Rydberg blockade on a 17-site patch of the maple-leaf lattice, at detuning Δ = 1

17 atoms sit on a triangular grid of spacing 1 (dots are empty):
   .   .   1   2   .   .
 3   .   4   5   .   .   .
   6   7   .   8   9  10
 .   .  11  12  13  14  15
   .   .   .  16   .  17
A radius of 1.9 blockades 47 pairs. No such pair may be doubly excited. In units of half the Rabi frequency, H = −Σ σˣᵢ − Δk on the allowed configurations, where k counts excited atoms and Δ = 1. Bound the lowest energy E₀.

Bounds, including those on Hψ/ψ, ⟨k⟩ and the cliques' levels, are rounded outwards (lower ones down, upper ones up). Widths come from the printed bounds.

Keeping the blockade only inside the cliques {1,2,4,5}, {3,6,7}, {8,9,12,13}, {10,14,15,17}, {11,16} enlarges the space, which can only lower the energy. Each clique is then a superatom whose drive grows as √size, with lowest level −(1 + √(1 + 4×4))/2 > −2.562, −(1 + √(1 + 4×3))/2 > −2.303 and −(1 + √(1 + 4×2))/2 = −2, so E₀ ≥ −3×2.562 − 2.303 − 2 = −11.989.

Off-diagonal elements are ≤ 0, so E₀ ≥ min Hψ/ψ for any ψ > 0 (Barta). The N(k) configurations with k excitations leave at most F(k) atoms free to be excited. Take ψ = 0.7ᵏ. Then Hψ/ψ (last column) is lowest for an excited set that leaves the most free:
k | N | such a set | its free atoms | F | −k/0.7 − k − 0.7F ≥
0 | 1 | {} | {1…17} | 17 | −11.9
1 | 17 | {3} | {1,2,4,5,8…17} | 14 | −12.23
2 | 89 | {1,3} | {8…17} | 10 | −11.86
3 | 170 | {1,3,11} | {9,10,13,14,15,17} | 6 | −11.49
4 | 109 | {1,9,16,17} | {3,6,7} | 3 | −11.82
5 | 12 | {1,3,9,11,17} | {} | 0 | −12.15
So this ψ gives E₀ ≥ −12.23. From above, ψ = 0.7ᵏ weights the rows by N×0.49ᵏ ≈ 1, 8.33, 21.4, 20.0, 6.28, 0.339. The unrounded weights give ⟨k⟩ ≥ 2.405, so E₀ ≤ −(1 + 2/0.7)⟨k⟩ ≤ −9.27.

Now let ψ be any function of k. Barta gives E₀ ≥ −11.77 if every ratio r(k) = ψ(k+1)/ψ(k) has F(k)r(k) ≤ 11.77 − k − k/r(k−1). Rounding each down:
  r(0) = 11.77/17 → 0.692
  r(1) = (11.77 − 1 − 1/0.692)/14 → 0.666
  r(2) = (11.77 − 2 − 2/0.666)/10 → 0.676
  r(3) = (11.77 − 3 − 3/0.676)/6 → 0.722
  r(4) = (11.77 − 4 − 4/0.722)/3 → 0.743
and finally 11.77 − 5 − 5/0.743 ≈ 0.041 ≥ 0. This is a tridiagonal eigenproblem with squared off-diagonals (k+1)F(k) = 17, 28, 30, 24, 15. Rayleigh's upper bound replaces F(k) by its mean (k+1)N(k+1)/N(k), giving 17, 2²×89/17 ≈ 20.9, 3²×170/89 ≈ 17.2, 4²×109/170 ≈ 10.3, 5²×12/109 ≈ 2.75.

Barta's and Rayleigh's bounds, each optimized separately, with parameters counted after symmetry and widths relative to the 4.7733 that driving provably gains below −5:
  ψ(k), from the two tridiagonal eigenvalues (5 parameters): [−11.7645, −9.3414], 51%
  a factor per excited atom (17 parameters): [−11.4712, −9.6767], 38%
  × a function of k (21 parameters): [−10.9129, −9.6952], 26%
  × a factor per free atom (35 parameters, 0.1 s): [−10.0485, −9.7626], 6.0%
  × pair factors at distance 2 in the blockade graph (81 parameters, 0.5 s): [−9.8948, −9.7699], 2.6%
  eigenvector (all 398 configurations): [−9.7734, −9.7733]

Eigenvectors also give E₀ ≥ −9.1026 at Δ = 0.75 and −10.5196 at 1.25. By concavity in Δ, the ground state's ⟨k⟩ lies between 4(9.7733 − 9.1026) = 2.6828 and 4(10.5196 − 9.7733) = 2.9852.